Which of P, Q, G, T1 and T2 are needed: 10 electrons in 8 orbitals of methylketene with its C2–H8 bond stretched to 2.50 Å

Methylketene (C₃H₄O, SMILES CC=C=O, with its heavy atoms numbered from the left), with its C2–H8 bond stretched from 1.08 to 2.50 Å. Its heavy atoms lie in the xy plane. Bond lengths in Å: C2–C3 1.29; C3–O 1.17. We keep 10 electrons in 8 atom-centred combinations of RHF/cc-pVDZ orbitals, and freeze the other 20. They are 1 = sp(O), 2 = p(C3), 3 = p(O), 4 = pz(O), 5 = sp(C2→H8), 6 = s(H8), 7 = pz(C2), 8 = pz(C3).

H = Σ h_pq E_pq + ½ Σ (pq|rs)(E_pq E_rs − δ_qr E_ps), where E_pq = a_p†a_q + b_p†b_q, and a and b annihilate up and down electrons. Our bounds are for this finite model, defined by these rounded integrals, with h_pq = h_qp, (pq|rs) = (qp|rs) = (rs|pq) and all others zero. Repulsion integrals under 2 were replaced by their mean field. All energies are in millihartree.
h11 = −4965, h22 = −3538, h33 = −4738, h44 = −4732, h55 = −2787, h66 = −1879, h77 = −2779, h88 = −3512, h12 = 1, h13 = −7, h15 = −8, h16 = 2, h23 = −124, h25 = −74, h26 = 20, h35 = −14, h36 = −18, h47 = −20, h48 = −154, h56 = −32, h78 = −96
(11|11) = 889, (11|22) = 338, (11|33) = 750, (11|44) = 747, (11|55) = 180, (11|66) = 119, (11|77) = 191, (11|88) = 330, (22|22) = 660, (22|33) = 393, (22|44) = 384, (22|55) = 321, (22|66) = 163, (22|77) = 339, (22|88) = 588, (33|33) = 827, (33|44) = 741, (33|55) = 199, (33|66) = 127, (33|77) = 211, (33|88) = 375, (44|44) = 821, (44|55) = 199, (44|66) = 126, (44|77) = 212, (44|88) = 384, (55|55) = 640, (55|66) = 260, (55|77) = 542, (55|88) = 320, (66|66) = 605, (66|77) = 211, (66|88) = 161, (77|77) = 613, (77|88) = 353, (88|88) = 654
(12|12) = 5, (13|13) = 109, (14|14) = 108, (18|18) = 4, (23|23) = 7, (25|25) = 4, (28|28) = 34, (34|34) = 42, (48|48) = 6, (56|56) = 6, (57|57) = 41, (58|58) = 2, (78|78) = 7
(11|23) = −22, (11|25) = −8, (11|26) = −3, (11|35) = 8, (11|36) = 4, (11|47) = 13, (11|48) = −13, (11|78) = −11, (22|23) = −4, (22|25) = −10, (22|26) = −2, (22|47) = −2, (22|56) = −6, (22|78) = −11, (33|23) = −12, (33|25) = −10, (33|26) = −3, (33|35) = 8, (33|36) = 4, (33|47) = 11, (33|48) = −2, (33|78) = −13, (44|23) = −10, (44|25) = −9, (44|26) = −3, (44|35) = 7, (44|36) = 4, (44|47) = 12, (44|48) = −2, (44|78) = −14, (55|13) = 2, (55|23) = −9, (55|25) = −11, (55|26) = 3, (55|35) = 9, (55|36) = −2, (55|47) = 9, (55|48) = −9, (55|56) = −18, (55|78) = −9, (66|13) = 3, (66|23) = −2, (66|36) = 6, (66|48) = −2, (66|56) = −13, (77|23) = −9, (77|25) = −6, (77|26) = 2, (77|35) = 7, (77|36) = −2, (77|47) = 10, (77|48) = −11, (77|56) = −19, (77|78) = −5, (88|23) = −5, (88|25) = −8, (88|26) = −2, (88|47) = −4, (88|48) = −2, (88|56) = −6, (88|78) = −11
(12|13) = −13, (13|15) = 2, (14|17) = 4, (14|18) = −11, (23|48) = 4, (25|78) = 3, (28|34) = 5, (28|57) = 3, (45|57) = 2, (48|78) = −2, (57|58) = −3

We want the energy E of the lowest singlet to within 3. In which order should the standard conditions be added, and which make others redundant? The variational 2-RDM (two-electron reduced density matrix) lower bound, or bootstrap, is a semidefinite program. Its unknowns are the one- and two-body moments (expectation values), and it minimizes ⟨H⟩ under conditions that the true state meets. The moments that it finds, the minimizer, need not be those of any state. They can be taken real, and averaged over spin rotations and the changes of orbitals' signs that leave H unchanged. They obey the sum rules ⟨N⟩ = 10, ⟨E_pq N⟩ = 10⟨E_pq⟩ and ⟨S²⟩ = 0, with ⟨b_p†a_q S₊⟩ = 0 since S₊ = Σ a_p†b_p annihilates a singlet. The usual conditions are ⟨O†O⟩ ≥ 0 for every O that removes two electrons (the P condition), adds two (Q) or moves one (G), and each splits into a singlet and a triplet block by the spin of O. We start with P alone. We leave aside doublet T2, which is by far the largest block. At each step we try several further conditions, and keep the cheapest that meets the target, or else the cheapest that gains at least half as much as the best.

For orbital 1, say, α1 = a1†a1, β1 = b1†b1, α1′ = 1 − α1, n1 = E11, m1 = 2 − n1, q1 = n1 − 1, S1 is its spin, and z1 and s1 project on zero and single occupation. A configuration lists the number of electrons in each orbital. The upper bound comes from a trial state, here the lowest singlet eigenvector, at −22655.553. Its main configurations, with their weights rounded down, are 21121111 22.3%, 20221111 12.3%, 21121120 9.4%, 20211112 5.6%, 20211121 5.1%, 20221120 5.0%. Numbers are computed in floating point unless they are called proved. Proved bounds are rounded outwards. Unproved energies and gains can be off by 1 in their last digit, as we round them so that they add up. Working uses the printed numbers, an expectation value given without working uses the unrounded moments, and a 0 may be a small number rounded.

Step 1. P alone gives −30830.405, which leaves a gap of 8174.852. We show a few of the moments, rounded, in units of 10⁻³. We mostly pick ones that differ a lot from the trial state's, or that a test below depends on.
moment | meaning | trial state | minimizer
m1 | holes in sp(O) | 1 | −2996
z1 | sp(O) empty | 1 | −3996
m1q3 | holes in sp(O) times excess electrons in p(O) | 1 | 3004
m1q5 | holes in sp(O) times excess electrons in sp(C2→H8) | 0 | −30214
S1·S5 | spin correlation of sp(O) and sp(C2→H8) | 0 | −3559
E31 | an electron from sp(O) to p(O) | 1 | −137
E52 | an electron from p(C3) to sp(C2→H8) | 326 | 1013
Against the trial state, the minimizer changes the terms of H that move no electrons by −8911.25. Among the others, it saves most on moving an electron from p(C3) to sp(C2→H8) (−203.42).

To find the numbered tests, we scan thousands of simple inequalities at the minimizer, and pick a few that it breaks, favouring short ones with a large estimated gain.

(1) An odd number of electrons in p(O) and sp(C2→H8) leaves a net spin. With Y = 2 m1 − q3 + q5 + 1 and T = S3 + S5, Y + 2Tz is odd, so its square is at least 1, and averaging over rotations gives 3Y² + 4T² ≥ 3.
⟨Y²⟩ = ⟨3 + 8 m1 − 2 q3 + 2 q5 + 8 z1 − s3 − s5 − 4 m1q3 + 4 m1q5 − 2 q3q5⟩ = 3000 + 8(−2996) − 2(−996) + 2(3749) + 8(−3996) − 4 − 4749 − 4(3004) + 4(−30214) − 2(−3719) = −173633
⟨T²⟩ = ⟨¾ s3 + ¾ s5 + 2 S3·S5⟩ = ¾(4) + ¾(4749) + 2(−3) ≈ 3559
⟨3Y² + 4T² − 3⟩ = 3(−173633) + 4(3559) − 3000 = −509663, which is impossible. The trial state gives 4007.

(2) This tests a diagonal element of Q on sp(O) and p(O), with u = a1†b3†.
⟨u†u⟩ = ⟨α1′β3′⟩ = ⟨¼ m1 − ¼ m1q3 − ⅓ S1·S3⟩ = ¼(−2996) − ¼(3004) − ⅓(0) = −1500, which is impossible. The trial state gives 0.

Erdahl's T1 condition is ⟨O†O + OO†⟩ ≥ 0 for any sum O of products of three annihilators. The three-body terms cancel. T2 is like T1, but for products of a creator followed by two annihilators. Doublet or quartet limits O to that spin.
A condition's cost is its number of Lagrange multipliers: one for an equation or inequality, and r(r + 1)/2 for each spin block with r rows, which makes 6304 for P, Q and G. Its least eigenvalue is that of its matrix at the current minimizer, in the moments' units, with a row for each distinct product of operators. Its gain is the rise in the bound when we add it and solve again.
condition | cost | least eigenvalue | gain
singlet Q | 666 | −4000 | 5004.908
triplet Q | 406 | −1500 | 5034.190
singlet G | 2080 | −20000 | 8110.082
triplet G | 2080 | −10000 | 5625.037
doublet T1 | 14196 | −4000 | 5912.687
quartet T1 | 1596 | −1500 | 4341.488
quartet T2 | 25200 | −10000 | 6935.842
We keep triplet Q, and the gap falls to 3140.662.

Step 2.
moment | meaning | trial state | minimizer
z1 | sp(O) empty | 1 | −1000
m1m4 | holes in sp(O) times holes in pz(O) | 0 | −649
S1·S8 | spin correlation of sp(O) and pz(C3) | 0 | −1328
S3·S7 | spin correlation of p(O) and pz(C2) | 11 | −1309
E52 | an electron from p(C3) to sp(C2→H8) | 326 | 618

(3) An orbital that is empty or doubly occupied acts as a spin ½ (Anderson's pseudospin), which adding a pair flips. W = ¼[(n1 − 1)(n4 − 1) + (E14² + E41²)] is a product of the pseudospins of sp(O) and pz(O). It is ¼ or −¾ if neither is singly occupied, and otherwise 0. So W ≥ −¾(1 − s1).
⟨¾(1 − s1) + W⟩ = ⟨1 − m1 − ¼ m4 + (3/2) z1 + ¼ m1m4 + ½ E41²⟩ = 1000 − 0 − ¼(633) + (3/2)(−1000) + ¼(−649) + ½(0) = −820.5, which is impossible. The trial state gives 934.

(4) This tests a diagonal element of Q on sp(O), with u = a1†b1†.
⟨u†u⟩ = ⟨α1′β1′⟩ = ⟨z1⟩ = −1000, which is impossible. The trial state gives 0.5.

condition | cost | least eigenvalue | gain
singlet Q | 666 | −1000 | 2545.647
singlet G | 2080 | −2682 | 3086.854
triplet G | 2080 | −1817 | 1732.332
doublet T1 | 14196 | −940 | 2254.039
quartet T1 | 1596 | −190 | 71.125
quartet T2 | 25200 | −2188 | 2461.872
The last addition has cut the gain of quartet T1 from 4341.488 to 71.125. We keep singlet Q, and the gap falls to 595.015.

Step 3.
moment | meaning | trial state | minimizer
q2q6 | excess electrons in p(C3) times excess electrons in s(H8) | −3 | 1554
q6q7 | excess electrons in s(H8) times excess electrons in pz(C2) | 13 | −900
S5·S6 | spin correlation of sp(C2→H8) and s(H8) | −566 | −1
S6·S8 | spin correlation of s(H8) and pz(C3) | 28 | −418
E53 | an electron from p(O) to sp(C2→H8) | −40 | −145

(5) This tests a diagonal element of T2 on p(C3), s(H8) and pz(C3), with u = b6†a2a8, writing (u,v) for ⟨u†v + vu†⟩.
(u,u) = ⟨α2β6′α8 + α2′β6α8′⟩ = ⟨¼ − ¼ q2q6 + ¼ q2q8 − ¼ q6q8 + ⅓ S2·S6 + ⅓ S2·S8 + ⅓ S6·S8⟩ = 250 − ¼(1554) + ¼(−581) − ¼(1477) + ⅓(−301) + ⅓(−6) + ⅓(−418) ≈ −895, which is impossible. The trial state gives 255.

(6) This tests the spins and occupations of sp(C2→H8), s(H8) and pz(C2) with the T1 operators u = a5b6a7 and v = b5a6a7.
(u,u) = ⟨α5β6α7 + α5′β6′α7′⟩ = ⟨¼ + ¼ q5q6 + ¼ q5q7 + ¼ q6q7 − ⅓ S5·S6 + ⅓ S5·S7 − ⅓ S6·S7⟩ = 250 + ¼(−902) + ¼(−864) + ¼(−900) − ⅓(−1) + ⅓(−11) − ⅓(−2) ≈ −419, which is already impossible
(v,v) = ⟨β5α6α7 + β5′α6′α7′⟩ = ⟨¼ + ¼ q5q6 + ¼ q5q7 + ¼ q6q7 − ⅓ S5·S6 − ⅓ S5·S7 + ⅓ S6·S7⟩ = 250 + ¼(−902) + ¼(−864) + ¼(−900) − ⅓(−1) − ⅓(−11) + ⅓(−2) ≈ −413, which is already impossible
(u,v) = ⟨−a5†b6†b5a6⟩ = ⟨⅔ S5·S6⟩ = ⅔(−1) ≈ −0.7
For O = u + v, (O,O) = −419 + (−413) + 2(−0.7) ≈ −833, which is impossible. The trial state gives 38.

condition | cost | least eigenvalue | gain
singlet G | 2080 | −1597 | 572.915
triplet G | 2080 | −411 | 114.444
doublet T1 | 14196 | −459 | 531.986
quartet T1 | 1596 | −425 | 283.874
quartet T2 | 25200 | −938 | 453.844
The last addition has raised the gain of quartet T1 from 71.125 to 283.874. We keep singlet G, and the gap falls to 22.100.

Step 4. The unit is now 10⁻⁴.
moment | meaning | trial state | minimizer
q7 | excess electrons in pz(C2) | 2747 | 2262
z1 | sp(O) empty | 5 | 11
S2·S5 | spin correlation of p(C3) and sp(C2→H8) | −610 | −1233
S6·S7 | spin correlation of s(H8) and pz(C2) | −412 | −942
E52 | an electron from p(C3) to sp(C2→H8) | 3258 | 3800
Against the trial state, the minimizer changes the terms of H that move no electrons by −35.47. Among the others, it saves most on moving an electron from p(C3) to sp(C2→H8) (−15.89), then an electron from pz(O) to pz(C3) (−6.75).

(7) This tests a diagonal element of T1 on pz(O), pz(C2) and pz(C3), with u = a4a7a8.
(u,u) = ⟨α4α7α8 + α4′α7′α8′⟩ = ⟨¼ + ¼ q7 + ¼ q8 − ¼ m4q7 − ¼ m4q8 + ¼ q7q8 + ⅓ S4·S7 + ⅓ S4·S8 + ⅓ S7·S8⟩ = 2500 + ¼(2262) + ¼(−262) − ¼(1311) − ¼(1333) + ¼(−2418) + ⅓(−744) + ⅓(−1225) + ⅓(−3578) = −114.5, which is impossible. The trial state gives 16.8.

(8) This tests the spins and occupations of sp(O) with the G operators u = α1′ and v = β1′.
⟨u†u⟩ = ⟨α1′⟩ = ⟨½ m1⟩ = ½(14) = 7
⟨v†v⟩ = ⟨β1′⟩ = ⟨½ m1⟩ = ½(14) = 7
⟨u†v⟩ = ⟨α1′β1′⟩ = ⟨z1⟩ = 11
For O = u − v, ⟨O†O⟩ = 7 + 7 − 2(11) = −8, which is impossible. The trial state gives 1.9.

condition | cost | least eigenvalue | gain
triplet G | 2080 | −294 | 2.176
doublet T1 | 14196 | −329 | 11.330
quartet T1 | 1596 | −131 | 5.726
quartet T2 | 25200 | −318 | 11.414
We keep quartet T1, and the gap falls to 16.374.

Step 5.
moment | meaning | trial state | minimizer
z1 | sp(O) empty | 5 | 14
S1·S8 | spin correlation of sp(O) and pz(C3) | 0 | 2
S6·S7 | spin correlation of s(H8) and pz(C2) | −412 | −808
S6·S8 | spin correlation of s(H8) and pz(C3) | 282 | 587
E52 | an electron from p(C3) to sp(C2→H8) | 3258 | 3468

(9) This tests a diagonal element of T2 on sp(O) and pz(C3), with u = b1†a1b8.
(u,u) = ⟨α1β1′β8 + α1′β1β8′⟩ = ⟨½ m1 − z1 − ⅔ S1·S8⟩ = ½(19) − 14 − ⅔(2) ≈ −5.8, which is impossible. The trial state gives 0.9.

condition | cost | least eigenvalue | gain
triplet G | 2080 | −336 | 2.039
doublet T1 | 14196 | −286 | 6.630
quartet T2 | 25200 | −365 | 6.635
We keep doublet T1, and the gap falls to 9.744.

We stop here, at our limit of five steps.

The bound falls short of the target.

T2′ extends T2 by letting each of its two squares add its own single annihilators, on any of the same orbitals, to O.
We are left with singlet P, triplet P, triplet Q, singlet Q, singlet G, quartet T1 and doublet T1, which cost 20016 and leave 9.744. For comparison, P, Q and G leave 19.924, and all nine blocks leave 8.198. Adding all of T2′ to those, at a cost of 164856, would leave 0.975.

For the conditions that we kept, the Lagrange multipliers write H as a constant plus terms with nonnegative expectation values (a sum-of-squares certificate, too long to print). Rounding them and the trial state, checking in exact arithmetic and rounding the result outwards proves −22665.298 ≤ E ≤ −22655.553.
Evaluating the certificate in the trial state shows where the remaining gap is, rounded so as to add up: 0.159 in singlet P, 0.308 in triplet Q, 0.834 in singlet Q, 3.493 in singlet G, 1.019 in quartet T1 and 3.931 in doublet T1. The other condition has under 0.001.